Delsarte–Yudin bounds for 54 axes on ℝP⁸ with the softened repulsion 1/(r² + 0.8)^(3/2)

N = 54 undirected axes in ℝ⁹ act as classical particles. Two at an angle θ have the distance r = sin θ. The energy E sums 1/(r² + 0.8)^(3/2) over all 1431 pairs, and E₀ is its minimum.

Bounds are rounded outwards (lower ones down, upper ones up). Gaps come from the printed bounds.

With t = cos²θ, a pair has f(t) = 1/(1.8 − t)^(3/2). The zonal polynomials of ℝP⁸ are P₁ = (9t − 1)/8, P₂ = (143t² − 66t + 3)/80, P₃ = (221t³ − 195t² + 39t − 1)/64, P₄ = (969t⁴ − 1292t³ + 510t² − 60t + 1)/128, … By the addition theorem, each structure factor S_k = 1 + (1/27) Σ_pairs P_k(t) is a sum of squares. For h = Σ c_k P_k,
E = 1458 c₀ − 27 h(1) + Σ_pairs (f − h) + 27 Σ_(k≥1) c_k S_k,
so E₀ ≥ 1458 c₀ − 27 h(1) if h ≤ f and c₁, c₂, … ≥ 0.

Where should h touch f? The uniform moments are ⟨t^j⟩ = 1/9, 1/33, 5/429, … If S₁ to S_m vanished, a particle's 53 partners would have Σ t^j = 54⟨t^j⟩ − 1 = 5, 7/11, −53/143, … up to j = m. Rule m, the Gauss or Radau quadrature for these sums, puts w partners at each root t of a polynomial. As f's derivatives are nonnegative, its Hermite interpolant there is an h ≤ f. Each has c_k ≥ 0, and proves E₀ ≥ 27 Σ w f. The last column is the rule's own 1 + Σ w P_(m+1)(t), which no real configuration can make negative. All entries are calculated from the unrounded t and w.
m | polynomial | t (w) | f(t) | lower bound | S_(m+1)
1 | 53t − 5 | 0.094 (53) | 0.4489 | 642.39 | −0.29
2 | t(55t − 7) | 0 (13.71), 0.127 (39.29) | 0.4141, 0.4622 | 643.6290 | 1.6
At m = 3, 143t² + 374t − 37 has a root outside (0, 1). Rule 2 has S₄ = 0.87, S₅ = 0.92, S₆ = 1.1, S₇ = 0.89, S₈ = 1.1, and nothing negative up to k = 14, so by duality those degrees add nothing.

For an explicit h of degree 2, round the nodes to 0, 0.13, 0.13 (doubled where h is tangent). Calculated unrounded and shown to 7 decimals, f's divided differences are
order 0: 0.4140867, 0.4633672, 0.4633672
order 1: 0.3790811, 0.4161981
order 2: 0.2855153
h = 0.4140867 + 0.3790811t + 0.2855153t(t − 0.13)
= 0.4140867 + 0.3419641t + 0.2855153t²
= 0.4607347 + 0.4211026 P₁ + 0.1597288 P₂.
Here f − h = t(t − 0.13)² f⁽³⁾(ξ)/6 ≥ 0, h(1) = 1.0415661 and E₀ ≥ 643.628.

The best of 1000 numerical descents has, numerically, 54 inequivalent sites, with t from 1×10⁻⁶ to 0.213. Its verified energy gives 643.6290 ≤ E₀ ≤ 643.7085. Random positions average 661.54, so the correlation energy (the amount that the upper bound saves) is 17.83. Relative to the correlation energy, the gap is 7.4% at degree 1 and 0.45% at 2.

Of the remaining gap of 0.0795, Σ (f − h) supplies 57.8% (all shares are uncertified, and from unrounded values). Here the trial's pairs are assigned to the relaxed optimum's nearest shell in t:
r | partners, relaxed | partners, trial | share of gap
0.934 | 39.3 | 35.48 | 35.5%
1.000 | 13.7 | 17.52 | 22.3%
The S_k supply 42.2%. Forbidding P_k at degree 2 adds the last column to the relative gap. A 0 means zero within the solvers' tolerance.
k | c_k | relaxed S_k | trial S_k | share of gap | loss
1 | 0.421 | 0 | 2.1×10⁻⁵ | 0.3% | 286%
2 | 0.159 | 0 | 0.0078 | 41.9% | 6.9%

No slack term can exceed the gap, so a ground state has every r ≥ 0.53 (by interval bounds on the last f − h; the trial's least is 0.887) and S₁ ≤ 0.0795/(27c₁) ≤ 0.0070.